46 particles with the Coulomb repulsion 1/r in a periodic 2D cell

46 identical classical particles lie in a periodic cell of area 46, which is a rhombus with cos γ = 1/4. They and their images interact by v(r) = 1/r, in a uniform neutralizing background. Enclose e₀, the least value of the energy per particle e.

Bounds, including those on the frustration, are rounded outwards (lower ones down, upper ones up) after allowing for numerical error, which can move even a round value. Gaps come from the printed bounds.

The edges are 6.893, 6.893, and the wave exp(2πik·x) with indices (n₁ n₂) has k² = q/89.079, where q = 2n₁² + 2n₂² − n₁n₂. Take Ewald's split v = s + w with s = erfc(√π r)/r, and let a hat denote the Fourier transform. Then e = b + ½ Σ s(r) + ½ Σ m ŵ(k). The first sum is over a particle's partners and images, averaged over particles, and the second over k ≠ 0, with m = |Σ exp(2πik·x)|²/2116. The constant is b = [−ŝ(0) − w(0)]/2 = −2. Both sums are nonnegative, so e₀ ≥ −2.0001.

A Bravais lattice fits if its reciprocal basis has integer indices with determinant ±46. The best found are:
basis | q | first three r (partners) | ½ Σ s | ½ Σ m ŵ | e, at most
(1 7) (7 3) | 93, 95 | 1.022 (2), 1.033 (2), 1.199 (2) | 0.02178 | 0.02178 | −1.95644
(2 −6) (7 2) | 92, 92 | 1.016 (4), 1.245 (2), 1.607 (2) | 0.02285 | 0.02285 | −1.95430
(5 −3) (7 5) | 83, 113 | 0.965 (2), 1.126 (2), 1.161 (2) | 0.02345 | 0.02345 | −1.95310
(4 6) (7 −1) | 80, 107 | 0.948 (2), 1.096 (2), 1.24 (2) | 0.02552 | 0.02552 | −1.9489
The best of 304 numerical descents is lower by 0.00063. A particle's nearest partners average 0.13 at 0.94, 0.087 at 0.97, 5.17 at 0.99–1.14, 0.087 at 1.15, 0.087 at 1.16 and 0.17 at 1.21–1.22, and its verified energy gives e₀ ≤ −1.95707.

Following Delsarte and Yudin, move a function g(x) = Σ g_k cos(2πk·x)/46 from the first sum to the second. Both stay nonnegative if g lies below s summed over images and g_k ≥ −ŵ(k), and the bound rises by [g₀ − g(0)]/2. Linear programs find g, and Taylor bounds on boxes prove the inequality. Gaps are relative to the 0.0429 between b and the upper bound. Unused waves have g_k = 0, so their ½ Σ m ŵ is dropped, which is listed for the best trial on the same scale. The relaxed (dual) optimum can give an unused wave an impossible m ≤ −0.002, and the first with k² < 5.5 is named.
q up to | waves | lower bound | gap | dropped | violated | seconds
27 | 42 | −1.9975 | 94% | 50% | m(4 1) = −0.47 | 0.2
57 | 94 | −1.9846 | 64% | 49% | m(4 −3) = −0.32 | 0.3
98 | 162 | −1.9804 | 54% | 28% | m(7 −2) = −0.088 | 0.97
197 | 324 | −1.96062 | 8.3% | under 0.1% | m(10 0) = −0.18 | 0.8
293 | 480 | −1.96011 | 7.1% | under 0.1% | m(10 −5) = −0.040 | 2.2
443 | 722 | −1.96007 | 7.0% | under 0.1% | m(10 −9) = −0.033 | 2.5
So −1.96007 ≤ e₀ ≤ −1.95707.

Some waves of the best certificate, with m averaged over those related by symmetry (uncertified; 0 means zero within the solvers' tolerance):
indices | number | q | k | ŵ | ŵ + g_k | m, relaxed | m, trial
(1 0) | 4 | 2 | 0.150 | 4.72 | 4.75 | 0 | 2×10⁻⁶
(1 1) | 2 | 3 | 0.184 | 3.52 | 3.54 | 0 | 1×10⁻⁷
(1 −1) | 2 | 5 | 0.237 | 2.33 | 2.35 | 0 | 6×10⁻⁸
(5 3) | 4 | 53 | 0.771 | 0.0689 | 0.0446 | 0 | 0.0023
(4 −4) | 2 | 80 | 0.948 | 0.0185 | 0.0038 | 0 | 0.036
(6 −1) | 4 | 80 | 0.948 | 0.0185 | 0.0029 | 0 | 0.0027
(6 4) | 4 | 80 | 0.948 | 0.0185 | 0.0032 | 0 | 0.0018
(5 −3) | 4 | 83 | 0.965 | 0.0161 | 0.0026 | 0 | 0.022
(6 −2) | 4 | 92 | 1.016 | 0.0107 | 0 | 0.039 | 0.017
(6 5) | 4 | 92 | 1.016 | 0.0107 | 0 | 0.020 | 0.00084
(7 2) | 4 | 92 | 1.016 | 0.0107 | 0 | 0.057 | 0.0057
(7 1) | 4 | 93 | 1.022 | 0.0102 | 0 | 0.020 | 0.31
(7 3) | 4 | 95 | 1.033 | 0.00933 | 0 | 0.051 | 0.0071
(7 0) | 4 | 98 | 1.049 | 0.00816 | 0 | 0.20 | 0.021
(5 −4) | 4 | 102 | 1.070 | 0.00683 | 0 | 0.13 | 0.062
(7 4) | 4 | 102 | 1.070 | 0.00683 | 0 | 0.22 | 0.47
(7 −1) | 4 | 107 | 1.096 | 0.00548 | 0 | 0.42 | 0.0055
(6 −3) | 4 | 108 | 1.101 | 0.00525 | 0 | 0.078 | 0.34
(6 6) | 2 | 108 | 1.101 | 0.00525 | 0 | 0.45 | 2×10⁻⁵
(7 5) | 4 | 113 | 1.126 | 0.00422 | 0 | 0.025 | 0.0077
(7 −2) | 4 | 120 | 1.161 | 0.00312 | 0.00060 | 0 | 0.0017
Over all waves, and from unrounded values, the trial's ½ Σ (ŵ + g_k) m is 46% of the gap, with 7% from (5 3), and its pairs' s − g is the rest.

The infinite triangular crystal has e = −1.960516. This cell provably frustrates it, by between 0.00044 and 0.0035 per particle.